The one-dimensional exponential model of [H–Li–H–H]²⁺

Four electrons on a continuous line repel by w(r) = exp(−r/3), in atomic units. Fixed nuclei of charges 1, 3, 1 and 1 at x = −4.5, −1.5, 1.5 and 4.5 attract each with v(x) = −exp(−|x + 4.5|/3) − 3 exp(−|x + 1.5|/3) − exp(−|x − 1.5|/3) − exp(−|x − 4.5|/3). E is the lowest singlet, and E′ the second singlet. Nuclear repulsion is not included.

Bounds, including those on v and orbital energies, are rounded outwards (lower ones down, upper ones up). Gaps come from the printed numbers.

Cutting the line at ±13 with Neumann conditions can only lower E, and v ≥ −0.135 outside. With one, two, three or four electrons out there, their repulsion dropped and the rest bounded as below, the energy is at least −7.156 − 0.135 = −7.291, −5.611 − 2 × 0.135 = −5.881, −3.173 − 3 × 0.135 = −3.578 or −4 × 0.135 = −0.540. So a lower bound for |x| < 13 holds on the whole line, up to −7.291.

At the nuclei, v(−4.5) = −1 − 3 exp(−1) − exp(−2) − exp(−3) = −2.289, v(−1.5) = −exp(−1) − 3 − exp(−1) − exp(−2) = −3.871, v(1.5) = −exp(−2) − 3 exp(−1) − 1 − exp(−1) = −2.607 and v(4.5) = −exp(−3) − 3 exp(−2) − exp(−1) − 1 = −1.824. Inside the cuts, orbitals 1 to 5 have energies of at least −3.173, −2.482, −2.140, −1.805, −1.525. Dropping w gives E ≥ −2 × 3.173 − 2 × 2.482 = −11.310.

A preliminary trial state gives E ≤ −8.26. Bazley's inequality w ≥ P[P(w + c)⁻¹P]⁻¹P − c holds for any projection P and shift c > 0. If P keeps the orbital products with energy under the cutoff −8.26 + 6c, all others stay at or above −8.26, and a finite matrix gives the bound. Projected singly, the pairs in the orbitals (1,1,2,2), even or odd under exchange, would trade means for harmonic means:
pair | number | ⟨w⟩ | 1/⟨1/(w + 0.1)⟩ − 0.1
(1,1) even | 1 | 0.756 | 0.719
(1,2) odd | 3 | 0.578 − 0.073 ≈ 0.505 | 0.463
(1,2) even | 1 | 0.578 + 0.073 ≈ 0.651 | 0.587
(2,2) even | 1 | 0.563 | 0.458
First order is about −11.310 + 0.756 + 3 × 0.505 + 0.651 + 0.563 ≈ −7.825. The cutoff −7.66 keeps 183 singlets and gives −8.268. The best trial state's main configurations in the first eight orbitals have these uncertified weights.
orbitals | energy | in that matrix's lowest state | in the best trial state
(1,1,2,4) | −2 × 3.173 − 2.482 − 1.805 = −10.633 | 0.3546 | 0.3543
(1,1,2,2) | −2 × 3.173 − 2 × 2.482 = −11.310 | 0.3454 | 0.3447
(1,1,3,3) | −2 × 3.173 − 2 × 2.140 = −10.626 | 0.0808 | 0.0805
(1,1,4,4) | −2 × 3.173 − 2 × 1.805 = −9.956 | 0.0428 | 0.0428
(1,1,2,5) | −2 × 3.173 − 2.482 − 1.525 = −10.353 | 0.0295 | 0.0291
(1,1,3,5) | −2 × 3.173 − 2.140 − 1.525 = −10.011 | 0.0292 | 0.0289
(1,2,2,3) | −3.173 − 2 × 2.482 − 2.140 = −10.277 | 0.0280 | 0.0286
all others | – | 0.0897 | 0.0911

Rayleigh–Ritz with walls at ±13 gives upper bounds, and gaps are relative to w's effect, 3.05.
c | cutoff | Neumann states | lower | upper | gap | time
0.1 | −7.66 | 183 | −8.2676 | −8.2623 | 0.17% | 0.13 s
0.3 | −6.46 | 552 | −8.2652 | −8.2629 | 0.075% | 0.40 s
0.5 | −5.26 | 1385 | −8.2643 | −8.2630 | 0.043% | 1.8 s
So −8.2643 ≤ E ≤ −8.2630. Removing electrons in turn (the least spin is lowest, by Lieb–Mattis) leaves [H–Li–H–H]³⁺ in [−7.15496, −7.15401], costing 1.10804 to 1.11029, then [H–Li–H–H]⁴⁺ in [−5.61024, −5.61021], costing 1.54377 to 1.54475, then [H–Li–H–H]⁵⁺ in [−3.17238, −3.17237], costing 2.43783 to 2.43787.

The same method encloses the other state.
state | bound without w (inside the cuts) | main orbitals and weight | lower | upper | minus E
second singlet | −10.968 | (1,1,2,5), 29% | −8.0580 | −8.0556 | [0.2050, 0.2087]

Moving the four nuclei gives:
spacings | nuclear repulsion | that plus E | E′ − E
2, 2, 2 | 7w(2) + 4w(4) + w(6) = 4.7836 | [−4.8950, −4.8923] | [0.3743, 0.3797]
2.5, 2.5, 2.5 | 7w(2.5) + 4w(5) + w(7.5) = 3.8798 | [−5.0334, −5.0310] | [0.2778, 0.2829]
3, 3, 3 | 7w(3) + 4w(6) + w(9) = 3.16628 | [−5.0981, −5.0967] | [0.2050, 0.2087]
3.5, 3.5, 3.5 | 7w(3.5) + 4w(7) + w(10.5) = 2.5979 | [−5.1322, −5.1287] | [0.1577, 0.1648]
4.5, 4.5, 4.5 | 7w(4.5) + 4w(9) + w(13.5) = 1.7722 | [−5.1549, −5.1508] | [0.1160, 0.1240]
The total falls at each step outwards.